Completing the square for a quadratic-plus-quartic potential in two dimensions

(a) A particle in two dimensions has H = −∇² + V with V = r⁴/2 + 2r² (ħ²/2m = 1). E₀ is its lowest energy with angular momentum ℓ = 1. Bound E₀ from below by factorizing H, and from above by a trial state.
(b) As in (a), with ℓ = 2.

Bounds are rounded outwards (lower ones down, upper ones up). Gaps, and the percentages by which bounds miss, come from the rounded numbers as printed.

(a) Writing ψ = re^(iθ)f(r) makes f a radial function in 4 dimensions, with ∇²f = f″ + 3f′/r and weight r³.

For real W(r), integrating ‖f′ + Wf‖² by parts gives H = A†A + U, with A = d/dr + W and U = V + div W − W², where div W = W′ + 3W/r (it is enough to treat f that vanish near r = 0). As A†A ≥ 0, E₀ ≥ inf U, and a number lies under U if the difference can be written with no negative term.

With W = ar, U = r⁴/2 + (2 − a²)r² + 4a, and inf U is largest near a = 1.77. For W = 7r/4,
  div W = 7 and W² = 49r²/16
  U = r⁴/2 − 17r²/16 + 7
  U − 3295/512 = r⁴/2 − 17r²/16 + 289/512 = (1/2)(r² − 17/16)² ≥ 0
so E₀ ≥ 3295/512 > 6.4355.

With W = br² + ar, U = (1/2 − b²)r⁴ − 2abr³ + (2 − a²)r² + 5br + 4a, and inf U is largest near a = 1.65 and b = 0.159. For W = 13r²/80 + 33r/20,
  div W = 13r/16 + 33/5 and W² = 169r⁴/6400 + 429r³/800 + 1089r²/400
  U = 3031r⁴/6400 − 429r³/800 − 289r²/400 + 13r/16 + 33/5
  U − 263/40 = (r − 6/5)²(3031r²/6400 + 1025r/1728 + 5/288) + 389r³/54000 + 71r²/40000 ≥ 0
so E₀ ≥ 263/40 = 6.575.

Upper bound. The mean energy of any trial state is at least E₀. The state f = e^(−ar²/2) has ⟨rⁿ⁺²⟩/⟨rⁿ⟩ = (n + 4)/(2a), and kinetic energy 2a. So ⟨H⟩ = 2a + 3/a² + 4/a, which has a minimum near a = 1.89, and a = 11/6 gives E₀ ≤ 11/3 + 108/121 + 24/11 = 2447/363 < 6.7411.

A more flexible state does better. Take f = (1 + 2r²/5)φ with φ = e^(−6r²/5), so that f′/φ = −24r³/25 − 8r/5. Averaging over the normalized φ², ⟨rⁿ⁺²⟩/⟨rⁿ⟩ = 5(n + 4)/24, so ⟨r²⟩ = 5/6, ⟨r⁴⟩ = 25/24, ⟨r⁶⟩ = 125/72 and ⟨r⁸⟩ = 3125/864. Then
  norm = ⟨4r⁴/25 + 4r²/5 + 1⟩ = 1/6 + 2/3 + 1 = 11/6
  kinetic = ⟨576r⁶/625 + 384r⁴/125 + 64r²/25⟩ = 8/5 + 16/5 + 32/15 = 104/15
  potential = ⟨2r⁸/25 + 18r⁶/25 + 21r⁴/10 + 2r²⟩ = 125/432 + 5/4 + 35/16 + 5/3 = 1165/216
and E₀ ≤ (104/15 + 1165/216)/(11/6) = 13313/1980 < 6.7238.

So 6.5750 ≤ E₀ ≤ 6.7238, a gap of 2.2% of the height above the bottom of the well. Numerically (uncertified) E₀ ≈ 6.72311. On the same scale the lower bounds 6.4355 and 6.5750 miss it by 4.3% and 2.2%, and the upper bounds 6.7411 and 6.7238 by 0.27% and 0.010%. In the numerical state, and for the last W, ⟨A†A⟩ makes up 3% of E₀ − 263/40 and ⟨U − 263/40⟩ the other 97%.

(b) Writing ψ = r²e^(2iθ)f(r) makes f a radial function in 6 dimensions, with ∇²f = f″ + 5f′/r and weight r⁵.

For real W(r), integrating ‖f′ + Wf‖² by parts gives H = A†A + U, with A = d/dr + W and U = V + div W − W², where div W = W′ + 5W/r (it is enough to treat f that vanish near r = 0).

With W = ar, U = r⁴/2 + (2 − a²)r² + 6a, and inf U is largest near a = 1.89. For W = 11r/6,
  div W = 11 and W² = 121r²/36
  U = r⁴/2 − 49r²/36 + 11
  U − 161/16 = r⁴/2 − 49r²/36 + 15/16 = (1/2)(r² − 49/36)² + 29/2592 ≥ 0
so E₀ ≥ 161/16 = 10.0625.

With W = br² + ar, U = (1/2 − b²)r⁴ − 2abr³ + (2 − a²)r² + 7br + 6a, and inf U is largest near a = 1.72 and b = 0.172. For W = 13r²/80 + 69r/40,
  div W = 91r/80 + 207/20 and W² = 169r⁴/6400 + 897r³/1600 + 4761r²/1600
  U = 3031r⁴/6400 − 897r³/1600 − 1561r²/1600 + 91r/80 + 207/20
  U − 411/40 = (r − 4/3)²(3031r²/6400 + 3371r/4800 + 27/640) + 5r²/384 + r/675 ≥ 0
so E₀ ≥ 411/40 = 10.275.

Upper bound. The state f = e^(−ar²/2) has ⟨rⁿ⁺²⟩/⟨rⁿ⟩ = (n + 6)/(2a), and kinetic energy 3a. So ⟨H⟩ = 3a + 6/a² + 6/a, which has a minimum near a = 2.00, and a = 2 gives E₀ ≤ 6 + 3/2 + 3 = 21/2 = 10.5.

A more flexible state does better. Take f = (1 + r²/2)φ with φ = e^(−5r²/4), so that f′/φ = −5r³/4 − 3r/2. Averaging over the normalized φ², ⟨rⁿ⁺²⟩/⟨rⁿ⟩ = (n + 6)/5, so ⟨r²⟩ = 6/5, ⟨r⁴⟩ = 48/25, ⟨r⁶⟩ = 96/25 and ⟨r⁸⟩ = 1152/125. Then
  norm = ⟨r⁴/4 + r² + 1⟩ = 12/25 + 6/5 + 1 = 67/25
  kinetic = ⟨25r⁶/16 + 15r⁴/4 + 9r²/4⟩ = 6 + 36/5 + 27/10 = 159/10
  potential = ⟨r⁸/8 + r⁶ + 5r⁴/2 + 2r²⟩ = 144/125 + 96/25 + 24/5 + 12/5 = 1524/125
and E₀ ≤ (159/10 + 1524/125)/(67/25) = 7023/670 < 10.4821.

So 10.2750 ≤ E₀ ≤ 10.4821, a gap of 2.0% of the height above the bottom of the well. Numerically (uncertified) E₀ ≈ 10.48006. On the same scale the lower bounds 10.0625 and 10.2750 miss it by 4.0% and 2.0%, and the upper bounds 10.5000 and 10.4821 by 0.19% and 0.019%. In the numerical state, and for the last W, ⟨A†A⟩ makes up 3% of E₀ − 411/40 and ⟨U − 411/40⟩ the other 97%.